Frustrating spins 1 on a bow tie

All 5 sites have spin s = 1. H = Σ J Sᵢ·Sⱼ over 6 bonds:
J = 1 on 1–2, 1–4, 1–5, 2–3
J = x on 1–3, 4–5
As x rises from 0, bound the first point x* at which the ground state's total spin changes.

Bounds are rounded outwards (lower ones down, upper ones up), and the intercepts and slopes of the states' lines are rounded up. Percentages come from the printed bounds.

Write H = A + xB. For x ≤ 0, Lieb–Mattis applies to the sublattices {1,3} and {2,4,5}, of spins 2×1 = 2 and 3×1 = 3, so S = 1. Let E be the lowest energy with S = 1, and F that of the other 5 sectors. Certified diagonalization (<0.1 s) gives, at x = 0:
S | multiplets | energy ≥ | slope ⟨B⟩ ≤
0 | 6 | −4.646 | −0.105
1 | 15 | −5.602 | 1.864
2 | 15 | −4.890 | 1.411
3 | 10 | −3.273 | 0.994
4 | 4 | −0.171 | 1.547
The one sector left out has energy ≥ 3.999.

Split B into solvable pieces:
  S₁·S₃ ≥ −1×(1 + 1) = −2
  S₄·S₅ ≥ −1×(1 + 1) = −2
So B ≥ −2 − 2 = −4. By Weyl, F ≥ −4.89 − 4x while E's state at x = 0 gives E ≤ −5.601 + 1.864x, so x* ≥ 0.711/5.864 ≥ 0.121.

E and F are concave, so they lie above their chords and below their states' lines ⟨A⟩ + x⟨B⟩. The spin holds while one of E's lines is under F's chords, and has changed once one of F's lines is under E's chords. A coarse scan first finds the spin changed at x = 0.5, so start there.
x = 0.5: E ≥ −4.706 with line −5.547 + 1.684x, and F ≥ −4.73 (S = 0) with line −4.597 − 0.263x.
  −5.547 + 1.684x minus F's chord is −0.657 at 0 and 0.025 at 0.5, so x* ≥ 0.5×0.657/0.682 ≥ 0.4816.
  −4.597 − 0.263x minus E's chord is 1.005 at 0 and −0.0225 at 0.5, so x* ≤ 0.5×1.005/1.0275 ≤ 0.4891.
x = 0.485: E ≥ −4.7312 with line −5.5523 + 1.6933x, and F ≥ −4.7255 (S = 0) with line −4.6019 − 0.2547x.
  [0, 0.485] is safe: at worst, at 0.485, −4.731 < −4.726.
  −5.5523 + 1.6933x minus F's chord is −0.0055495 at 0.485 and 0.02435 at 0.5, so x* ≥ 0.485 + 0.015×0.0055495/0.0298995 ≥ 0.4877.
  −4.6019 − 0.2547x minus E's chord is 0.0057705 at 0.485 and −0.02325 at 0.5, so x* ≤ 0.485 + 0.015×0.0057705/0.0290205 ≤ 0.4880.

So 0.4877 ≤ x* ≤ 0.4880. The width is 0.062% of the lower end, and Weyl's bound reached 25% of that end. To first order in x, S = 0 would cross at (−4.646 + 5.602)/(1.864 + 0.105) ≈ 0.486. Classical spins start to cant near 0.500. Further diagonalization finds a ground state with S = 0 at x = 0.489 and 0.5; S = 0 or 1 (tied to rounding) at x = 1; S = 0 at x = 1.5; S = 0 or 1 (tied to rounding) at x = 2; S = 1 at x = 3, 5 and 10.